Confining the equilibrium size of ¹Σ⁺ in two electrons on three charges 3/4 (line with spacings R and 2R)

Two electrons move in the continuum around fixed point charges: X(1), X(2) and X(3) lie on a line in that order, with spacings R and 2R. In atomic units Ĥ = h₁ + h₂ + 1/r₁₂ + C/R, with h = −∇²/2 − (3/4)/r_X(1) − (3/4)/r_X(2) − (3/4)/r_X(3). Here C/R is the centres' exact repulsion, so C is (9/16)/1 + (9/16)/2 + (9/16)/3 ≈ 1.031. The point group is C∞v, of whose rotations about the z axis only multiples of 45° are used to sort the states. E(R) is the lowest level in ¹Σ⁺ (totally symmetric). Where is its minimum, with the shape held fixed?

Bounds are rounded outwards (lower ones down, upper ones up), C is rounded down in the bound for small R, and each chord's constant term comes from its rounded slope. Gaps and percentages come from the printed numbers, and the gaps are rounded up.

At each size, h is replaced by certified lower bounds on its levels, and 1/r₁₂ by the smaller (Q r₁₂ Q)⁻¹ on a set Q of orbital pairs. That is Bazley's lower bound on E, and it also gives a ρ below the next level. A normalized ψ of K correlated Gaussians gives the upper bound λ, with residual r = (Ĥ − λ)ψ. For a shift c that makes Ĥ + c positive, (Ĥ − E)(Ĥ − ρ)/(Ĥ + c) ≥ 0. This weighted form of Temple's inequality puts E within the gap μ(ρ + c)/(ρ − λ) of λ, for a certified μ ≥ ⟨r|(Ĥ + c)⁻¹|r⟩, rounded up far enough to cover the rounding of λ. An uncertified scan with a small basis locates the well and guides the choice of sizes. At R = 1.22, where ρ = −0.567 and c = 2.545:

K | λ | weighted gap
8 | −0.811 | 0.0249·1.978/0.244 ≤ 0.202
16 | −0.8193 | 0.00688·1.978/0.2523 ≤ 0.0540
32 | −0.8216 | 0.00135·1.978/0.2546 ≤ 0.0105
64 | −0.82212 | 0.000187·1.978/0.25512 ≤ 0.00145
128 | −0.822182 | 1.57×10⁻⁵·1.978/0.255182 ≤ 0.000122
256 | −0.8221875 | 1.60×10⁻⁶·1.978/0.2551875 ≤ 0.0000125

The well's lowest upper bound is U = −0.8221875, at R = 1.22. Other sizes, each with its own c, can do with fewer Gaussians where they lie well above that:

R | Bazley | ρ | K | λ | weighted gap | best lower bound L | seconds
0.6 | −0.6240 | −0.050 | 32 | −0.59810 | 0.000829·3.332/0.54810 ≤ 0.00504 | −0.60314 | 5.0
0.97 | −0.8221 | −0.454 | 64 | −0.80450 | 0.000146·2.523/0.35050 ≤ 0.00106 | −0.80556 | 6.0
1.14 | −0.8364 | −0.539 | 128 | −0.820729 | 1.37×10⁻⁵·2.317/0.281729 ≤ 0.000113 | −0.820842 | 8.3
1.195 | −0.8367 | −0.559 | 256 | −0.8220389 | 1.57×10⁻⁶·2.009/0.2630389 ≤ 0.0000120 | −0.8220509 | 33
1.212 | −0.8368 | −0.565 | 256 | −0.8221674 | 1.48×10⁻⁶·1.995/0.2571674 ≤ 0.0000115 | −0.8221789 | 31
1.22 | −0.8365 | −0.567 | 256 | −0.8221875 | 1.60×10⁻⁶·1.978/0.2551875 ≤ 0.0000125 | −0.8222000 | 37
1.233 | −0.8366 | −0.571 | 256 | −0.8221680 | 1.59×10⁻⁶·1.963/0.2511680 ≤ 0.0000125 | −0.8221805 | 26
1.25 | −0.8360 | −0.577 | 256 | −0.8220496 | 1.46×10⁻⁶·1.949/0.2450496 ≤ 0.0000117 | −0.8220613 | 26
1.31 | −0.8340 | −0.593 | 128 | −0.820879 | 1.55×10⁻⁵·1.91/0.227879 ≤ 0.000130 | −0.821009 | 9.5
1.5 | −0.8227 | −0.633 | 128 | −0.811718 | 1.74×10⁻⁵·1.77/0.178718 ≤ 0.000173 | −0.811891 | 9.0
2.2 | −0.7624 | −0.681 | 32 | −0.7556 | 0.00173·1.481/0.0746 ≤ 0.0344 | −0.7624 | 4.4
4.5 | −0.6542 | −0.608 | 8 | −0.6447 | 0.0165·1.353/0.0367 ≤ 0.6083 | −0.6542 | 4.0
9.5 | −0.5992 | −0.592 | 8 | −0.588 | no bound | −0.5992 | 10

Scaling lengths by R turns R²Ĥ into a kinetic energy plus R times a fixed potential, so R²E is concave and lies above its chords. Between sizes a and b, R²(E − U) is therefore at least its own chord less |U|(R − a)(b − R). Give each size with L > U the reach w = R√((L − U)/|U|), rounded down. By Cauchy–Schwarz, E stays above U between two sizes whose reaches add up to more than the step between them:

R | L − U | w | w + next w, against the step
0.6 | 0.2190475 | 0.309 | 0.446 > 0.37
0.97 | 0.0166275 | 0.137 | 0.1831 > 0.17
1.14 | 0.0013455 | 0.0461 | 0.0615 > 0.055
1.195 | 0.0001366 | 0.0154 | 0.01931 > 0.017
1.212 | 0.0000086 | 0.00391 | —
1.22 | −0.0000125 | no reach | —
1.233 | 0.0000070 | 0.00359 | 0.01899 > 0.017
1.25 | 0.0001262 | 0.0154 | 0.0649 > 0.06
1.31 | 0.0011785 | 0.0495 | 0.2165 > 0.19
1.5 | 0.0102965 | 0.167 | 0.76 > 0.7
2.2 | 0.0597875 | 0.593 | 2.623 > 2.3
4.5 | 0.1679875 | 2.03 | 6.97 > 5
9.5 | 0.2229875 | 4.94 | —

For small R, uniting the centres and dropping the electrons' repulsion (1s², charge 9/4) gives E ≥ −5.0625 + 1.0312/R, which is at least 0.09 up to R = 0.2. Its reach there is 0.21, and 0.519 > 0.4 joins it to R = 0.6. For large R, the lowest level of h is above −0.4018 at R = 9.5 and never falls on stretching (Lieb and Simon), so from there on E ≥ −0.8036 > U. Over all R, then, E is lowest between R = 1.212 and 1.233 (±0.86%). The chords there, rounded down to R²E ≥ 1.2204645 − 2.0034648R and 1.2340204 − 2.0145762R, keep E above −0.822202 and −0.822215, so that minimum is in [−0.822215, −0.8221875]. The minimum is between 0.2596875 and 0.259715 below separated centres with one 1s electron on a charge 3/4 and one 1s electron on another charge 3/4 (−9/32 − 9/32 = −0.5625), a depth known to ±0.0053%. Other ways of breaking up, or of changing shape, may lie lower. Bazley's bounds alone first exceed U at R = 0.97 and 2.2, going outwards.